Magnetization steps of spins 1/2 on a square gyrobicupola

All 16 sites have spin s = 1/2. H = Σ J Sᵢ·Sⱼ over 32 bonds:
J = 1 on the path 1–2–…–8, 1–8, 1–9, 1–16, 2–9, 2–13, 3–10, 3–13, 4–10, 4–14, 5–11, 5–14, 6–11, 6–15, 7–12, 7–15, 8–12, 8–16, 9–10, 9–12, 10–11, 11–12, 13–14, 13–16, 14–15, 15–16
Bound the lowest energy E(S) of each total spin. With M the total Sᶻ, which M are provably the ground state's in H − hM?

Bounds on E(S) are rounded outwards (lower ones down, upper ones up), and the largest ε is rounded up. Gaps, steps and percentages come from the printed numbers.

The polarized state has E(8) = 32×0.25 = 8. A magnon Σ uᵢS⁻ᵢ lowers this by ε if εuᵢ = Σⱼ J sⱼ(uᵢ − uⱼ). Here Σⱼ J sⱼ is 2 on every site, which leads to ε(ε − 1)(ε − 2)(ε − 3)(ε² − 5ε + 11/2)²(ε⁴ − 8ε³ + (45/2)ε² − (51/2)ε + 73/8)² = 0. The largest ε is the top root of ε² − 5ε + 11/2, just under 3.3661 (2-fold). Magnons are bosons whose hard cores and SᶻSᶻ repulsion (J > 0) only raise the energy, so E(8 − k) ≥ 8 − 3.3661k, and ε is the saturation field.

For S = 6, split H − 3M into solvable pieces and their symmetry images, whose minima add up to a lower bound. S(A) sums the spins on the sites A, and a ⊗ b → c gives the sizes of two spins and of their sum. M′ is a piece's own M:
  0.5 S(1,2,9)² − 1.5M′ is least at spin 1/2: 0.5×0.75 − 1.5×(1/2) = −0.375 [8 images]
  S(9,11)·S(10,12) − 1.5M′ is least at 1 ⊗ 1 → 1: −1 − 1.5×1 = −2.5; likewise S(13,15)·S(14,16)
The pieces' fields total 2×1.5 = 3 on every site. Subtract the squares' s(s+1) terms, 9. The sum is −8×0.375 − 2×2.5 − 9 = −17, so at M = S, E(S) ≥ −17 + 3S.

A moment bound minimizes ⟨H⟩ requiring only ⟨O†O⟩ ≥ 0 for spin polynomials O of a given degree (at degree 3, scalars and vectors on connected sites), and that S² acts as S(S+1) in the moments used. From degree 2 it also uses two facts about a sector's lowest state: ⟨[H, Sᵢ·Sⱼ×Sₖ]⟩ = 0, and ⟨[O, [H, O]]⟩ ≥ 0 for O = Σ c Sᵢ·Sⱼ. At S = 6 the sizes are 12 (<0.1 s), 394 (0.9 s) and 2034 (7 s) moments. Certified bounds on E(S), with the pieces retuned for each S:
S | multiplets | magnons ≥ | pieces ≥ | degree 1 ≥ | degree 2 ≥ | degree 3 ≥ | trial ≤
7 | 15 | 4.633 | 4.500 | −3.801 | 4.519 | 4.633 | 4.634
6 | 104 | 1.267 | 1.000 | −6.601 | 1.143 | 1.314 | 1.336
5 | 440 | −2.099 | −2.000 | −9.001 | −1.812 | −1.520 | −1.290
4 | 1260 | −5.465 | −5.000 | −11.001 | −4.263 | −4.038 | −3.779
3 | 2548 | −8.831 | −8.000 | −12.601 | −6.208 | −6.029 | −5.737
2 | 3640 | −12.197 | −10.000 | −13.801 | −7.616 | −7.419 | −7.139
1 | 3432 | −15.563 | −10.000 | −14.601 | −8.426 | −8.198 | −8.011
0 | 1430 | −18.929 | −10.000 | −15.001 | −8.719 | −8.499 | −8.411

Relative to the spectrum's width, about 8 + 8.411 = 16.411, the worst gaps to the trial energies are 64% for magnons (at S = 0), 17% for pieces (at S = 2), 51% for degree 1 (at S = 7), 3.2% for degree 2 (at S = 5) and 1.8% for degree 3 (at S = 3).

M = S is lowest wherever its trial energy − hS is below the lower bound − hS′ of every other spin S′. That proves these steps below saturation:
  M = 0 between h = 0 and −8.198 + 8.411 = 0.213
  M = 1 between h = −8.011 + 8.499 = 0.488 and −7.419 + 8.011 = 0.592
  M = 2 between h = −7.139 + 8.198 = 1.059 and −6.029 + 7.139 = 1.11
  M = 3 between h = −5.737 + 7.419 = 1.682 and −4.038 + 5.737 = 1.699
  M = 4 between h = −3.779 + 6.029 = 2.25 and −1.52 + 3.779 = 2.259
  M = 6 between h = 1.336 + 1.52 = 2.856 and 4.633 − 1.336 = 3.297
  M = 7 between h = 4.634 − 1.314 = 3.32 and 8 − 4.634 = 3.366
The widest of these, at 3/4 of the full M, spans 13% of the saturation field. The table leaves M = 5 undecided.